Weighted clusters for the transverse-field Ising ferromagnet on a six-coordinated hexagonal net, J = (−1, −0.3), h = 2

Spins 1/2 with Pauli matrices X, Y, Z sit on an infinite six-coordinated hexagonal net. Its 3D cell has three sites (A1 to A3), and A2(−1,−1,0) is A2 shifted by (−1,−1,0) cells. Each cell's nine bonds form two symmetry classes:
class 1, J₁ = −1: A1–A2, A1–A2(−1,−1,0), A1–A3(0,0,1), A1–A3(−1,0,1), A2–A3, A2–A3(0,1,0) (making a connected net)
class 2, J₂ = −0.3: A1–A1(2,1,0), A2–A2(1,2,0), A3–A3(1,−1,0) (making chains)
H = Σ J ZᵢZⱼ − h Σ Xᵢ counts each bond once, with h = 2. Bound the ground-state energy per site, e.

Bounds are rounded outwards (lower ones down, upper ones up). Gaps and percentages come from the printed numbers.

Let z₁, z₂ be the means of ⟨ZZ⟩ over each class and x that of ⟨X⟩ over the sites. Then e = −2z₁ − 0.3 z₂ − 2x. A site's X term anticommutes with its half of its bonds, of norm 2.3. Their squares add, so e ≥ −√(2² + 2.3²) ≥ −3.0480.

Any state bounds e from above. These repeat a unit along the given cell vectors, perhaps with commuting or disjoint gates on top, so that interval arithmetic can evaluate them on the infinite lattice.
optimized unit | repeated by | e ≤
three unentangled spins | (1,0,0) (0,1,0) (0,0,1) | −2.7347
three spins with 9 commuting gates exp(−iθSᶻSᶻ), one a bond, in local axes | (1,0,0) (0,1,0) (0,0,1) | −2.7399
one 15-site cluster | (3,1,0) (1,2,0) (1,0,1) | −2.7377
one 12-site cluster joined by three 4-site gates | (2,0,0) (1,0,−1) (0,2,0) | −2.7394

For Anderson's cluster bound, spread one cell's total couplings, −6 for z₁, −0.9 for z₂ and −6 for x, over the matching terms in a cluster, to make an operator W. Averaged over its symmetry copies, ⟨W⟩ = 3e in the ground state, so e ≥ λ/3 for its lowest eigenvalue λ. The weights can be tuned, and other terms added with weights that cancel over equivalent places, since neither changes that average. These are six of 46 clusters tried with tuned weights, each the best trade-off of bound and simplicity in its size range, except II, picked as a weaker contrast:
I, A1 with four of its six neighbours: A1, A2, A3(0,0,1), A3(−1,0,1), A1(−2,−1,0)
II, a class-2 bond with four of its ten neighbours: A1, A1(2,1,0), A2, A2(1,0,0), A3(0,0,1), A3(1,1,1)
III, A1 with its six neighbours: A1, A1(2,1,0), A1(−2,−1,0), A2, A3(0,0,1), A2(−1,−1,0), A3(−1,0,1)
IV, A1 with its six neighbours and two further sites: A1, A1(2,1,0), A1(−2,−1,0), A1(4,2,0), A1(−4,−2,0), A2, A3(0,0,1), A2(−1,−1,0), A3(−1,0,1)
V, A1 with its six neighbours and four further sites: A1, A1(2,1,0), A1(−2,−1,0), A2, A3(0,0,1), A2(−1,−1,0), A3(−1,0,1), A1(1,0,0), A1(−1,0,0), A1(1,1,0), A1(−1,−1,0)
VI, A1 with four of its six neighbours and eight further sites: A1, A2, A3(0,0,1), A2(−1,−1,0), A3(−1,0,1), A2(0,1,0), A3(0,−1,1), A2(−1,−2,0), A3(−1,1,1), A3(0,1,0), A2(−1,0,1), A2(0,−1,1), A3(−1,−1,0)

The table has certified lower bounds on e, with the number of free weights in brackets. The gap is from a row's best bound to the best trial state's energy, relative to that energy's magnitude, 2.7399.
cluster | sites | bonds by class | equal weights | tuned weights | added pair terms | added three-site terms | gap | seconds
I | 5 | 3+1 | −2.9229 | −2.7768 (6) | −2.7768 (13) | −2.7768 (28) | 1.3% | 0.2
II | 6 | 4+1 | −2.8555 | −2.7870 (1) | none free | none free | 1.7% | 0.3
III | 7 | 4+2 | −2.9868 | −2.7524 (2) | none free | none free | 0.46% | 0.3
IV | 9 | 4+4 | −3.1353 | −2.7493 (4) | −2.7471 (9) | −2.7470 (23) | 0.26% | 0.9
V | 11 | 8+4 | −2.9055 | −2.7456 (5) | −2.7426 (18) | −2.7420 (67) | 0.077% | 39
VI | 13 | 12+4 | −2.7887 | −2.7467 (5) | −2.7443 (24) | not run | 0.16% | 13
On V, tuned weights close 97% of the gap from −2.9055, added pair terms 1.8% and added three-site terms 0.36%. The 5 sites of I beat the 6 of II by 0.0102.

Number the sites of III from 1 to 7. Each row's terms share its weight evenly.
for | terms | equal weight | mean in a ground state of that W | tuned weight
z₁ | 1–4, 1–5, 1–6, 1–7 | −6 | 0.832 | −6
z₂ | 1–2, 1–3 | −0.9 | 0.435 | −0.9
x | 1 | −6/7 | 0.217 | −3.1
x | 2, 3 | −12/7 | 0.898 | −0.4
x | 4, 5, 6, 7 | −24/7 | 0.540 | −2.5
Equal weights let x be 0.217 on site 1 but 0.898 on the equivalent site 2. Tuning gives these two terms the weights −3.1 and −0.20, and both means become 0.477 in a mixture of the tuned W's lowest states. With these rounded weights, interval Cholesky factorization proves W ≥ −8.2582, so e ≥ −2.7528. The table's −2.7524 comes from a separate certificate, with the weights tuned to seven decimals.

The best lower bound is the table's entry for V with added three-site terms, whose certificate isn't printed. So −2.7420 ≤ e ≤ −2.7399, which is 0.0052 to 0.0073 below the unentangled state's −2.7347. Quantum Monte Carlo on 1200 sites at temperature 1/10 gives an uncertified −2.7393 ± 0.0006, which is 0.0006 above the upper bound, but within its error of it.
uncertified mean | optimum of cluster V | best trial state | difference × coefficient in e
z₁ | 0.7990 | 0.8048 | −0.0116
z₂ | 0.7929 | 0.8004 | −0.0023
x | 0.4530 | 0.4451 | 0.0158
The last column adds up to 0.0019, which differs from cluster V's gap of 0.0021 owing to rounding.

Retuning cluster V, without added terms, at other values of h gives these bounds, beside its uncertified means:
h | e ≥ | z₁ | z₂ | x
0.5 | −2.3273 | 0.99 | 0.99 | 0.11
1 | −2.4093 | 0.95 | 0.95 | 0.22
1.5 | −2.5477 | 0.89 | 0.89 | 0.33
2.5 | −3.0106 | 0.65 | 0.63 | 0.61
3 | −3.3528 | 0.47 | 0.43 | 0.76
4 | −4.2063 | 0.25 | 0.18 | 0.91
Used as a trial state at another h, the original ground state has energy e + (−x)(h − 2), which can't be below that row's bound. Since e ≤ −2.7399, h = 2.5 gives x ≤ (−3.0106 + 2.7399)/(−0.5) ≤ 0.542 and h = 1.5 gives x ≥ (−2.5477 + 2.7399)/0.5 ≥ 0.384.